An electron in a layer with image forces and an electric field: local-energy bounds

In effective atomic units, H = −½ d²/dz² + 0.25/z + 0.01z acts in the 1D continuum region 0 < z < 10, with ψ = 0 on both walls. The 1/z term is the repulsion from an image charge. The electric force is 0.01, towards the left wall. Bound E, the lowest level, from both sides.

Bounds, including intermediate ones, are rounded outwards (lower ones down, upper ones up). Gaps and shortfalls come from the printed numbers.

Since 0.25/z + 0.01z ≥ 0.1, and the lowest level without it is at least 0.04934, E ≥ 0.1493.

Put z = 10x and write ψ = f(x). On 0 < x < 1,
  Hf = [−x f″ + (5 + 20x²)f]/(200x).
The boundary conditions are f(0) = 0 and f(1) = 0. If f > 0 inside, E lies between the extremes of the local energy e = Hf/f (Barta). For e to stay finite, f needs f″(0) = 5f′(0) and f″(1) = 0.

For f = a₀ + a₁x + a₂x² + a₃x³ + a₄x⁴ that means a₀ = 0, 5a₁ − 2a₂ = 0, a₀ + a₁ + a₂ + a₃ + a₄ = 0 and a₂ + 3a₃ + 6a₄ = 0, so f = 6x + 15x² − 37x³ + 16x⁴ = x(1 − x)(6 + 21x − 16x²). Then e = (297 + 40x + 420x² − 320x³)/(1200 + 4200x − 3200x²), which is least near x = 0.43 and greatest at x = 0, so 0.1517 ≤ E ≤ 0.2475.

Degree 6 allows:
  f = x(1 − x)(4 + 14x − x² − 21x³ + 11x⁴) = 4x + 10x² − 15x³ − 20x⁴ + 32x⁵ − 11x⁶,
  f′ = 4 + 20x − 45x² − 80x³ + 160x⁴ − 66x⁵,
  f″ = 20 − 90x − 240x² + 640x³ − 330x⁴,
  200x·Hf = 140x² + 245x³ − 540x⁴ + 190x⁵ − 455x⁶ + 640x⁷ − 220x⁸,
  e = (28 + 77x − 31x² + 7x³ − 84x⁴ + 44x⁵)/(160 + 560x − 40x² − 840x³ + 440x⁴).
Expand both polynomials in x^j(1 − x)^(5 − j):
j | numerator | denominator | ratio
0 | 28 | 160 | 0.1750
1 | 217 | 1360 | 0.1596
2 | 557 | 3800 | 0.1466
3 | 656 | 4000 | 0.1640
4 | 285 | 1680 | 0.1696
5 | 41 | 280 | 0.1464
The denominators are positive, so f has no other zero and e is a weighted mean of the ratios. Rows 5 and 0 prove 0.1464 ≤ E ≤ 0.1750.

The next level is Δ ≈ 0.164 higher. Polynomials fitted to flatten e about a numerical solution's energy, checked exactly, give:
degree | lower | upper | gap/Δ | seconds
6 | 0.1543 | 0.1636 | 0.057 | 0.007
8 | 0.15827 | 0.15928 | 0.0062 | 0.01
10 | 0.158788 | 0.158828 | 2.4e-4 | 0.02
12 | 0.15880809 | 0.15880871 | 3.8e-6 | 0.02
15 | 0.1588083982 | 0.1588084007 | 1.5e-8 | 0.03

At E ≈ 0.1588 the eigenfunction's series begins x + 2.5x² − 3.21x³ − 6.29x⁴ + 6.03x⁵, and f/4 begins x + 2.5x² − 3.75x³ − 5x⁴ + 8x⁵. The printed f of degree 6 has ⟨z⟩ ≈ 5.222, against 5.202 for the eigenfunction (both uncertified). Its bounds are 0.17 Δ apart, while its mean energy is only 4.7e-5 Δ above E (from unrounded values). The comparison bound falls short of the best upper bound by 0.058 Δ (potential's minimum).

Local-energy bounds on the same level with ∂ψ/∂z = −σψ at z = 10:
σ | lower | upper
0 | 0.12330 | 0.12331
0.1 | 0.13082 | 0.13083
1 | 0.15018 | 0.15019
∞ (ψ = 0) | 0.15880 | 0.15881